Exactly solvable pieces for the SU(3) Heisenberg model on a five-coordinated hexagonal net, J = (1/4, 1, 2/3)

SU(3) spins, each with three colours, sit on an infinite five-coordinated hexagonal net. Its 3D cell has six sites (A1 to A6), and A2(−1,−2,0) is A2 shifted by (−1,−2,0) cells. Each cell's 15 bonds form three symmetry classes:
class 1, J₁ = 1/4: A1–A2, A1–A2(−1,−2,0), A3–A4, A3–A4(−1,1,0), A5–A6, A5–A6(2,1,0) (making chains)
class 2, J₂ = 1: A1–A1(1,1,0), A2–A2(0,1,0), A3–A3(0,1,0), A4–A4(1,0,0), A5–A5(1,0,0), A6–A6(1,1,0) (making chains)
class 3, J₃ = 2/3: A1–A6(0,0,−1), A2–A3, A4–A5 (making dimers)
H = Σ J Pᵢⱼ counts each bond once, and Pᵢⱼ swaps two sites' colours. Bound the ground-state energy per site, e.

Decimal bounds are rounded outwards (lower ones down, upper ones up). Gaps and percentages come from the printed numbers.

Let pₖ be the mean of ⟨P⟩ over class k. The classes have 1, 1 and 1/2 bonds per site, so e = (1/4)p₁ + p₂ + (1/3)p₃. An operator inequality on a small piece, averaged over its symmetry copies, constrains p₁, p₂ and p₃ in any state. Minimizing e under such constraints gives a lower bound. A piece's sites are numbered as listed. The sum C of all swaps within a set equals Σ (column − row) over the boxes of its Young diagram, which has at most three rows, and subsets' diagrams combine by the Littlewood–Richardson rule. Diagrams are given by row lengths, in the order of the C terms.

Single bonds allow −1 ≤ p₁, p₂, p₃ ≤ 1, so e ≥ −19/12, with the optimum p = (−1, −1, −1).

Stars.
(a) On the three-arm star {A1, A6(0,0,−1), A1(1,1,0), A1(−1,−1,0)}, P₁₂+P₁₃+P₁₄ = C(1…4) − C(2…4) has minimum −2, at [2,1,1] [2,1] (C = −2, 0), and next −1, at [3,1] [3] (C = 2, 3). Its bonds 1–3, 1–4 (class 2) and 1–2 (class 3) give 2p₂ + p₃ ≥ −2, which the last optimum's −3 violates.
(b) The three-arm star {A1, A2, A1(1,1,0), A1(−1,−1,0)} has the levels of (a). Its bonds 1–2 (class 1) and 1–3, 1–4 (class 2) give p₁ + 2p₂ ≥ −2, which the last optimum's −3 violates.
(c) On the four-arm star {A1, A2, A1(1,1,0), A1(−1,−1,0), A2(−1,−2,0)}, P₁₂+P₁₃+P₁₄+P₁₅ = C(1…5) − C(2…5) has minimum −2, at [2,2,1] [2,2] (C = −2, 0) and [3,1,1] [3,1] (C = 0, 2), and next −1, at [4,1] [4] (C = 5, 6). Its bonds 1–2, 1–5 (class 1) and 1–3, 1–4 (class 2) give 2p₁ + 2p₂ ≥ −2, which the last optimum's −4 violates.
By (a), (b) and (c), e = (1/3)(2p₂ + p₃) + (1/12)(p₁ + 2p₂) + (1/12)(2p₁ + 2p₂) ≥ −2/3 − 1/6 − 1/6 = −1, now at p = (0, −1, 0).

Complete multipartite pieces.
(d) On the square {A1, A2(0,−1,0), A2, A1(1,1,0)} (opposite corners first), P₁₃+P₁₄+P₂₃+P₂₄ = C(1…4) − C(3,4) − C(1,2) has minimum −2, at [2,1,1] [2] [1,1] (C = −2, 1, −1) and [2,2] [2] [2] (C = 0, 1, 1), up to swapping like groups of sites, and next 0, for example at [2,1,1] [1,1] [1,1] (C = −2, −1, −1). Its bonds 1–3, 2–4 (class 1) and 1–4, 2–3 (class 2) give 2p₁ + 2p₂ ≥ −2, which the last optimum's −2 just meets.
They gain nothing, as p = (0, −1, 0) still satisfies both inequalities kept for these pieces. The other is 2p₂ + 2p₃ ≥ −2, from equal weights on the square {A1, A6(1,1,−1), A6(0,0,−1), A1(1,1,0)} (opposite corners first).

Trial states give upper bounds.
A group of n sites, antisymmetrized in n colours, has P = −1 inside. Between groups of n and m sites with s colours in common, ⟨P⟩ = s/(nm).
Colour {A1, A1(1,1,0), A1(2,2,0)} with 1,2,3, {A2, A2(0,−1,0), A2(0,−2,0)} with 1,2,3, {A3, A3(0,1,0), A3(0,2,0)} with 1,2,3, {A4, A4(1,0,0), A4(−1,0,0)} with 1,2,3, {A5, A5(1,0,0), A5(−1,0,0)} with 1,2,3 and {A6, A6(1,1,0), A6(−1,−1,0)} with 1,2,3, and repeat by (1,2,0), (1,−1,0) and (0,0,1). Then p₁ = 1/3, p₂ = (12 × (−1) + 6 × 1/3)/18 = −5/9 and p₃ = 1/3, so e ≤ −13/36 < −0.3611.
Random colours have e = 19/36, and the trial state gains 8/9 on that.

Each row keeps the pieces above it, except in the last column. Gaps run from the exact fractions above to the −13/36 of the trial state, relative to that gain.
pieces added | inequalities kept for these pieces (the strongest for each left side) | e ≥ | gap | e ≥ from these and single bonds
single bonds | 6 | −1.5834 | 138% | −1.5834
stars | 13 | −1.0000 | 72% | −1.0000
complete multipartite pieces | 2 | −1.0000 | 72% | −1.0000
The last column also rests on:
  for complete multipartite pieces, e = (5/12)p₂ + (1/8)(2p₁ + 2p₂) + (1/6)(2p₂ + 2p₃) ≥ −5/12 − 1/4 − 1/3 = −1
Of the inequalities kept in all rows together, ten aren't printed above, as no bound in the table needs them.

So −1.0000 ≤ e ≤ −0.3611. The trial state leaves slack 11/9 in (a), 11/9 in (b) and 14/9 in (c). Multiplied by 1/3, 1/12 and 1/12, that is 64%, 16% and 20% of the gap of 23/36. With e ≤ −13/36, single bonds and the lettered inequalities force p₂ ≤ 0.223.

With unweighted pieces alone, the bound depends on the number of colours as follows:
colours | inequalities that decide | e ≥
2 | 2p₂ + p₃ ≥ −1 (three-arm star); p₁ + 2p₂ ≥ −1 (three-arm star); 2p₁ + 2p₂ ≥ −1 (four-arm star) | −1/2
3 | 2p₂ + p₃ ≥ −2 (three-arm star); p₁ + 2p₂ ≥ −2 (three-arm star); 2p₁ + 2p₂ ≥ −2 (four-arm star) | −1
4 | p₂ ≥ −1 (bond); p₃ ≥ −1 (bond); p₁ + 2p₂ + p₃ ≥ −3 (four-arm star) | −4/3
5 | p₂ ≥ −1 (bond); p₃ ≥ −1 (bond); 2p₁ + 2p₂ + p₃ ≥ −4 (five-arm star) | −35/24
6 or 8 | p₁ ≥ −1 (bond); p₂ ≥ −1 (bond); p₃ ≥ −1 (bond) | −19/12